Temple's bound by hand for the lowest S level of (K⁻, π⁻, ⁹Be)

Particle 1 is a kaon of mass 3.537, 2 is a pion of mass 1, and 3 is a ⁹Be nucleus of mass 60.13, idealized as nonrelativistic point charges in continuous space. With ħ, e and the pion's mass set to 1,
H = p₁²/7.074 + p₂²/2 + p₃²/120.26 − 4/r₁ − 4/r₂ + 1/r₁₂,
where r₁ and r₂ are measured from particle 3 and p₃ = −p₁ − p₂.
The S sector has L = 0 and even parity. Its continuum starts at E∞ = −26.72402469…, the 1s energy of (K⁻, ⁹Be), whose reduced mass is about 3.341. Enclose its lowest level E₁ with a single exponential, relative to the binding energy B = E∞ − E₁.

Bounds are rounded outwards (lower ones down, upper ones up). Gaps and the final percentages come from the printed numbers.

Removing the recoil. Particle 3's kinetic energy and a share of particle 1's attraction form a hydrogenic problem, so p₃²/120.26 − 0.222/r₁ ≥ −60.13 × 0.222²/2. That leaves an atom with a fixed centre:
H ≥ H′ = p₁²/7.074 + p₂²/2 − 3.778/r₁ − 4/r₂ + 1/r₁₂ − 1.48172…

The next level. Removing the positive term 1/r₁₂ lowers the first levels to −34.724… (1s1s), −28.724… (1s2s) and −27.612… (1s3s). On 1s1s and 1s2s, r₁₂ has the matrix D ≈ [0.3958, −0.1356; −0.1356, 1.505], and by Cauchy–Schwarz 1/r₁₂ is at least the operator that is D⁻¹ on them and 0 elsewhere (Bazley's projection). Adding D⁻¹ to their energies gives [−32.117, 0.235; 0.235, −28.038], with eigenvalues −32.130 and −28.025. 1s3s and the higher states stay put, so, rounding down, E₂ ≥ −28.03. With no level in between, (H − E₁)(H + 28.03) ≥ 0, which is Temple's E₁ ≥ ⟨H⟩ − σ²/(−28.03 − ⟨H⟩) for a state with ⟨H⟩ < −28.03 and variance σ².

An uncorrelated function. Take φ = exp(−13.4r₁ − 3.2r₂), with θᵢ the angle at particle i:
Hφ/φ ≈ −32.0813 + 0.01137/r₁ − 0.7468/r₂ + 1/r₁₂ − 0.7131 cos θ₃.
Here ⟨1/r₁⟩ = 13.4, ⟨1/r₂⟩ = 3.2, ⟨1/r₁₂⟩ ≈ 2.985 and ⟨cos θ₃⟩ = 0, so ⟨H⟩ ≈ −32.0813 + 0.1524 − 2.3898 + 2.9850 = −31.3337, which rounds up to −31.333. Also ⟨1/r₁₂²⟩ ≈ 16.37, ⟨1/r₁²⟩ = 359.12, ⟨1/(r₁r₁₂)⟩ ≈ 41.29, ⟨1/r₂²⟩ = 20.48, ⟨1/(r₂r₁₂)⟩ = 102912/6889, ⟨cos² θ₃⟩ = 1/3 and ⟨cos θ₃/r₁₂⟩ ≈ 0.4020. The covariances of 1/r₁, 1/r₂, 1/r₁₂ and cos θ₃ are
[179.6, 0, 1.291, 0; 0, 10.24, 5.387, 0; 1.291, 5.387, 7.460, 0.4020; 0, 0, 0.4020, 0.3333].
Weighted by the coefficients in Hφ/φ, the diagonal gives 0.02 + 5.71 + 7.46 + 0.17 and the cross terms −8.59, so σ² ≈ 4.77. Subtracting 4.77/3.303 gives −32.778 ≤ E₁ ≤ −31.333.

A correlated function. Take φ = exp(−13.4r₁ − 3.6r₂ + 0.35r₁₂):
Hφ/φ ≈ −33.54252 + 0.0113718/r₁ − 0.340130/r₂ + 0.551046/r₁₂ + 1.32598 cos θ₁ + 1.26 cos θ₂ − 0.802262 cos θ₃.
Here ⟨1/r₁⟩ ≈ 13.3125, ⟨1/r₂⟩ ≈ 3.27416, ⟨1/r₁₂⟩ ≈ 3.00154, ⟨cos θ₁⟩ ≈ 0.250115, ⟨cos θ₂⟩ ≈ 0.930982 and ⟨cos θ₃⟩ ≈ −0.0243167, so ⟨H⟩ ≈ −33.54252 + 0.15139 − 1.11364 + 1.65399 + 0.33165 + 1.17304 + 0.01951 = −31.32658, which rounds up to −31.326. The covariances of 1/r₁, 1/r₂, 1/r₁₂, cos θ₁, cos θ₂ and cos θ₃ are
[178, −0.143, 1.47, −1.05, 0.409, 0.102; −0.143, 10.9, 5.48, 0.409, −0.293, 0.00766; 1.47, 5.48, 7.37, −0.0612, −0.228, 0.409; −1.05, 0.409, −0.0612, 0.315, −0.0170, −0.292; 0.409, −0.293, −0.228, −0.0170, 0.0284, −0.0219; 0.102, 0.00766, 0.409, −0.292, −0.0219, 0.332].
Weighted by the coefficients in Hφ/φ, the diagonal gives 0.023 + 1.261 + 2.238 + 0.554 + 0.045 + 0.214 and the cross terms −2.329, so σ² ≈ 2.01. Subtracting 2.01/3.296 gives −31.936 ≤ E₁ ≤ −31.326.

For scale, a separate calculation with 91 Hylleraas terms gives −31.35907 ≤ E₁ ≤ −31.35881, whose upper end gives B ≈ 4.63. These are several choices of exp(−αr₁ − βr₂ + γr₁₂), some tuned on a coarse grid:
choice | α, β, γ | E₁ ≤ | σ² | E₁ ≥ | gap/B
hydrogenic | 13.3620…, 3.9345…, 0 | −31.019 | 9.65 | −34.25 | 0.70
tuned for ⟨H⟩ at γ = 0 | 13.2, 3.2, 0 | −31.334 | 5.03 | −32.857 | 0.33
tuned for Temple at γ = 0 | 13.4, 3.2, 0 | −31.333 | 4.77 | −32.778 | 0.31
tuned for ⟨H⟩ | 13.4, 3.2, 0.1 | −31.342 | 3.747 | −32.474 | 0.24
tuned for Temple | 13.4, 3.6, 0.35 | −31.326 | 2.01 | −31.936 | 0.13
exact cusps | 13.3620…, 3.9345…, 0.7795… | −31.262 | 4.51 | −32.658 | 0.30

One more term, ψ = (1 + t f) exp(−13.4r₁ − 3.6r₂ + 0.35r₁₂), with t chosen for the lower bound:
f | t | E₁ ≤ | σ² | E₁ ≥ | gap/B
r₁₂² | −0.16 | −31.296 | 1.81 | −31.851 | 0.12
r₁r₂ cos θ₃ | 0.6 | −31.341 | 1.30 | −31.734 | 0.085
r₂² | 0.47 | −31.3009 | 1.85 | −31.867 | 0.12
The table leaves out f = r₁₂, (r₁ − r₂)², r₁r₂, r₁, r₂ and (r₁₂ − r₂), each of which removes under 3% of the lower bound's error. For f = r₁r₂ cos θ₃, in Lehmann's form, E₁ ≥ −28.03 + ‖(H + 28.03)ψ‖²/⟨ψ|H + 28.03|ψ⟩ ≈ −28.03 − (12.873 − 2.0623t + 1.6932t²)/(3.2966 + 0.043518t − 0.045316t²), which at t = 0.6 is at least −31.734.

Measured from −31.35881, that function's upper bound is 0.38% of B higher and its lower bound 8.1% lower, against 73% without repulsion. Bazley's small matrix itself gives E₁ ≥ −32.14, which is 17% lower.